A particle in a polyiamond of 43 triangles

·· ·· ·· ▲A ·· ·· ·· ·· ·· ·· ·· ·· ··
·· ·· ▲B ▼C ▲D ▼E ·· ·· ·· ·· ·· ·· ··
·· ·· ·· ▲F ▼G ▲H ▼I ▲J ·· ·· ·· ·· ··
·· ·· ▲K ▼L ▲M ▼N ▲O ▼P ▲Q ▼R ▲S ·· ··
▼T ▲U ▼V ▲W ▼X ▲Y ▼Z ▲a ▼b ▲c ▼d ▲e ▼f
▲g ▼h ▲i ▼j ▲k ▼l ▲m ▼n ▲o ▼p ▲q ·· ··

These equilateral triangles of side 1 are joined along their common edges. Bound the lowest eigenvalue λ₁ of the continuum −∇² with hard walls. Is the uncorrected Crouzeix–Raviart level a lower bound?

Bounds are rounded outwards (lower ones down, upper ones up), and the tabulated levels μ are rounded down. Gaps and percentages come from the printed numbers.

The area is 43√3/4, so Faber–Krahn gives λ₁ ≥ 0.9757. Along the three lattice directions, chord lengths ℓ are at most (7, 6, 4) in Z; (6, 5, 4) in N and O; (5, 5, 4) in L. Each chord costs at least π²/ℓ², |∇ψ|² is 2/3 of the three squared derivatives' sum, and no triangle, listed or not, has a smaller Σ1/ℓ² than the first, so λ₁ ≥ (2π²/3)(1/49 + 1/36 + 1/16) ≥ 0.7282.

Crouzeix–Raviart functions are linear on each triangle and match only at edge midpoints. Their lowest level μ obeys μu = 16u − 4s, where s sums u over the other edges of an edge's two triangles. By Collatz–Wielandt, the largest s/u for any positive u on the 52 inner edges bounds μ from below:

edge | u | s | s/u ≤
AC | 6 | 6 + 15 = 21 | 3.500
BC | 6 | 6 + 15 = 21 | 3.500
CD | 15 | 6 + 6 + 12 + 28 = 52 | 3.467
DE | 12 | 15 + 28 = 43 | 3.584
DG | 28 | 15 + 12 + 30 + 45 = 102 | 3.643
FG | 30 | 28 + 37 + 45 = 110 | 3.667
FL | 37 | 30 + 38 + 67 = 135 | 3.649
GH | 45 | 28 + 30 + 38 + 70 = 166 | 3.689
HI | 38 | 45 + 70 + 23 = 138 | 3.632
HN | 70 | 45 + 38 + 85 + 90 = 258 | 3.686
IJ | 23 | 38 + 45 = 83 | 3.609
JP | 45 | 23 + 80 + 62 = 165 | 3.667
KL | 38 | 37 + 34 + 67 = 138 | 3.632
KV | 34 | 38 + 34 + 53 = 125 | 3.677
LM | 67 | 37 + 38 + 85 + 86 = 246 | 3.672
MN | 85 | 70 + 67 + 86 + 90 = 313 | 3.683
MX | 86 | 67 + 85 + 76 + 89 = 317 | 3.687
NO | 90 | 70 + 85 + 80 + 96 = 331 | 3.678
OP | 80 | 45 + 90 + 96 + 62 = 293 | 3.663
OZ | 96 | 90 + 80 + 94 + 89 = 353 | 3.678
PQ | 62 | 45 + 80 + 39 + 63 = 227 | 3.662
QR | 39 | 62 + 63 + 16 = 141 | 3.616
Qb | 63 | 62 + 39 + 74 + 57 = 232 | 3.683
RS | 16 | 39 + 19 = 58 | 3.625
Sd | 19 | 16 + 35 + 16 = 67 | 3.527
TU | 15 | 34 + 21 = 55 | 3.667
UV | 34 | 34 + 15 + 21 + 53 = 123 | 3.618
Uh | 21 | 15 + 34 + 11 + 16 = 76 | 3.620
VW | 53 | 34 + 34 + 76 + 51 = 195 | 3.680
WX | 76 | 86 + 53 + 51 + 89 = 279 | 3.672
Wj | 51 | 53 + 76 + 27 + 32 = 188 | 3.687
XY | 89 | 86 + 76 + 94 + 72 = 328 | 3.686
YZ | 94 | 96 + 89 + 72 + 89 = 346 | 3.681
Yl | 72 | 89 + 94 + 40 + 41 = 264 | 3.667
Za | 89 | 96 + 94 + 74 + 64 = 328 | 3.686
ab | 74 | 63 + 89 + 64 + 57 = 273 | 3.690
an | 64 | 89 + 74 + 38 + 35 = 236 | 3.688
bc | 57 | 63 + 74 + 35 + 37 = 209 | 3.667
cd | 35 | 19 + 57 + 37 + 16 = 129 | 3.686
cp | 37 | 57 + 35 + 25 + 17 = 134 | 3.622
de | 16 | 19 + 35 + 5 = 59 | 3.688
ef | 5 | 16 | 3.200
gh | 11 | 21 + 16 = 37 | 3.364
hi | 16 | 21 + 11 + 27 = 59 | 3.688
ij | 27 | 51 + 16 + 32 = 99 | 3.667
jk | 32 | 51 + 27 + 40 = 118 | 3.688
kl | 40 | 72 + 32 + 41 = 145 | 3.625
lm | 41 | 72 + 40 + 38 = 150 | 3.659
mn | 38 | 64 + 41 + 35 = 140 | 3.685
no | 35 | 64 + 38 + 25 = 127 | 3.629
op | 25 | 37 + 35 + 17 = 89 | 3.560
pq | 17 | 37 + 25 = 62 | 3.648

So μ ≥ 16 − 4×273/74 = 46/37, from ab. Liu's bound 1/λ₁ ≤ 1/μ + (0.1893h)² allows for what such functions miss on triangles of side h. With h = 1 it gives λ₁ ≥ 1.190. From above, take a continuous piecewise linear ψ with these values on the lattice with h = 1/2, where dots lie on the wall:

                 ·
               ·   ·
             ·   0   ·   ·   ·
           ·   0   1   1   ·
         ·   ·   ·   2   ·   ·   ·
               ·   5   7   7   5   ·
             ·   7  11  13  12   8   ·   ·   ·
           ·   7  13  17  18  15  10   6   3   ·
 ·   ·   ·   7  13  18  20  19  16  11   7   3   ·   ·   ·
   ·   2   5  11  15  18  19  18  14   9   5   1   0   ·
     ·   3   7  11  14  15  15  13  10   5   ·   ·   ·
   ·   1   3   5   7   8   8   8   6   4   2   ·
 ·   ·   ·   ·   ·   ·   ·   ·   ·   ·   ·   ·   ·

With Σψ² = 6778 and Σψψ′ = 18525 over neighbouring pairs, λ₁ ≤ 32(20334 − 18525)/(20334 + 18525) ≤ 1.490. On finer meshes, the same two methods give:

h | edges | μ | lower | upper | gap/upper | time
1/2 | 233 | 1.3789 | 1.362 | 1.477 | 7.8% | 20 ms
1/4 | 982 | 1.4031 | 1.3987 | 1.4363 | 2.6% | 20 ms
1/8 | 4028 | 1.41185 | 1.4107 | 1.4237 | 0.91% | 60 ms
1/16 | 16312 | 1.415069 | 1.41478 | 1.41945 | 0.33% | 0.8 s (also bounding λ₂ to λ₅)

Given λ₂ ≥ 2.84 from the last mesh, Lehmann–Goerisch with 3557 quartic functions narrows this to 1.417085 ≤ λ₁ ≤ 1.417104.

At h = 1, μ ≈ 1.312. With λ₁ ≈ 1.41709, and from h = 1 to 1/16, μ/λ₁ − 1 is −7.4%, −2.7%, −0.99%, −0.37% and −0.14%. So μ isn't seen to exceed λ₁ on these meshes, though only Liu's term guarantees a bound. That term accounts for 31% of the slack at h = 1/2 and 13% at 1/16.